Four strictly correlated electrons in a dot of 14 squares

In the continuous plane, the density ρ is constant on unit squares, listed with their lowest corners: A (1,0) 0.4, B (2,0) 0.4, C (2,1) 0.4, D (1,2) 0.2, E (2,2) 0.3, F (3,2) 0.4, G (4,2) 0.4, H (0,3) 0.2, J (1,3) 0.2, K (2,3) 0.2, L (3,3) 0.3, M (4,3) 0.3, P (1,4) 0.1, Q (2,4) 0.2. Pairs at distance d repel with w = 1/d. V is the least mean repulsion of any plan, a joint distribution of the 4 positions with density ρ.

Bounds on V are rounded outwards (lower ones down, upper ones up). Gaps come from the printed numbers.

With ∫rρ = (10.8, 9.8) and ∫r²ρ ≈ 64.87, the mean d² of a pair is at most (2/3)(64.87 − 212.68/4) = 7.80, which would need a fixed centre of mass. As w is falling and convex in d², V ≥ 2.148.

A plan on cell centres becomes a continuous one, with the same distances, when all particles slide together across their cells. This one gives V ≤ 2.613:
probability | cells | d² | repulsion, rounded
0.2 | ACGK | 2, 13, 10, 5, 4, 5 | 0.7071 + 0.2774 + 0.3162 + 0.4472 + 0.5000 + 0.4472 = 2.6951
0.1 | AEGQ | 5, 13, 17, 4, 4, 8 | 0.4472 + 0.2774 + 0.2425 + 0.5000 + 0.5000 + 0.3536 = 2.3207
0.1 | AFJM | 8, 9, 18, 5, 2, 9 | 0.3536 + 0.3333 + 0.2357 + 0.4472 + 0.7071 + 0.3333 = 2.4102
0.1 | BDFM | 5, 5, 13, 4, 10, 2 | 0.4472 + 0.4472 + 0.2774 + 0.5000 + 0.3162 + 0.7071 = 2.6951
0.1 | BDFQ | 5, 5, 16, 4, 5, 5 | 0.4472 + 0.4472 + 0.2500 + 0.5000 + 0.4472 + 0.4472 = 2.5388
0.1 | BEHL | 4, 13, 10, 5, 2, 9 | 0.5000 + 0.2774 + 0.3162 + 0.4472 + 0.7071 + 0.3333 = 2.5812
0.1 | BELP | 4, 10, 17, 2, 5, 5 | 0.5000 + 0.3162 + 0.2425 + 0.7071 + 0.4472 + 0.4472 = 2.6602
0.1 | CFJM | 2, 5, 8, 5, 2, 9 | 0.7071 + 0.4472 + 0.3536 + 0.4472 + 0.7071 + 0.3333 = 2.9955
0.1 | CGHL | 5, 8, 5, 17, 2, 9 | 0.4472 + 0.3536 + 0.4472 + 0.2425 + 0.7071 + 0.3333 = 2.5309

For a lower bound, take any plan and round each coordinate up or down at random, independently and without bias, to a mesh of spacing h. That adds a variance of h²/6 on average, so if w″ ≤ κ the repulsion rises by at most κh²/6 for each pair and axis, or 2κh² in all. Lowering 1/d to (3c² − d²)/(2c³) for d < c makes κ = 2/c³. Whatever the plan, each cell's weight goes equally to its corners, giving node occupations m. So for any potential u on the nodes, the rounded plan costs at least the mesh bound, Σmu + min(repulsion − Σu), minimized over all their configurations. For h = 1 and c = 2.5, with an optimal u rounded:
y = 0, x = 1, 2, 3: m = 0.1, 0.2, 0.1; u = 0.089, 0.192, 0.2
y = 1, x = 1, 2, 3: m = 0.1, 0.3, 0.2; u = 0.273, 0.452, 0.484
y = 2, x = 1, 2, 3, 4, 5: m = 0.05, 0.225, 0.275, 0.2, 0.1; u = 0.36, 0.606, 0.657, 0.5, 0.209
y = 3, x = 0, 1, 2, 3, 4, 5: m = 0.05, 0.15, 0.225, 0.3, 0.35, 0.175; u = 0.076, 0.345, 0.576, 0.651, 0.506, 0.236
y = 4, x = 0, 1, 2, 3, 4, 5: m = 0.05, 0.125, 0.175, 0.175, 0.15, 0.075; u = 0, 0.204, 0.393, 0.471, 0.355, 0.141
y = 5, x = 1, 2, 3: m = 0.025, 0.075, 0.05; u = 0.019, 0.14, 0.166
Rounded down, Σmu is 1.6415 and the minimum is 0.5877, with particles at (2, 1), (4, 3), (4, 3) and (1, 4).

Finer meshes, with upper bounds from sliding plans across cells of side h (the best of which stands for V in gap/V), give
h | nodes | c | mesh bound | 2κh², rounded up | V ≥ | V ≤ | gap/V | time
1 | 26 | 2.5 | 2.229 | 0.256 | 1.973 | 2.613 | 26% | 0.05 s
1/2 | 79 | 2.1 | 2.367 | 0.108 | 2.259 | 2.478 | 8.9% | 1 s
1/3 | 160 | 2 | 2.396 | 0.056 | 2.340 | 2.459 | 4.8% | 16 s

Averages over the finest plan (uncertified):
one electron in | the others' centre | nearest neighbour
A, around (1.5, 0.5) | (3.1, 3.0) | 2.1
B, around (2.5, 0.5) | (2.7, 3.1) | 2.1
C, around (2.5, 1.5) | (2.7, 2.7) | 2.0
D, around (1.5, 2.5) | (3.2, 2.4) | 2.0
E, around (2.5, 2.5) | (2.7, 2.5) | 1.8
F, around (3.5, 2.5) | (2.5, 2.5) | 1.8
G, around (4.5, 2.5) | (2.1, 2.4) | 1.9
H, around (0.5, 3.5) | (3.3, 2.3) | 2.5
J, around (1.5, 3.5) | (3.2, 2.2) | 2.1
K, around (2.5, 3.5) | (2.8, 1.9) | 1.9
L, around (3.5, 3.5) | (2.4, 2.1) | 1.8
M, around (4.5, 3.5) | (2.2, 2.1) | 1.9
P, around (1.5, 4.5) | (3.0, 1.9) | 2.4
Q, around (2.5, 4.5) | (2.7, 1.8) | 2.1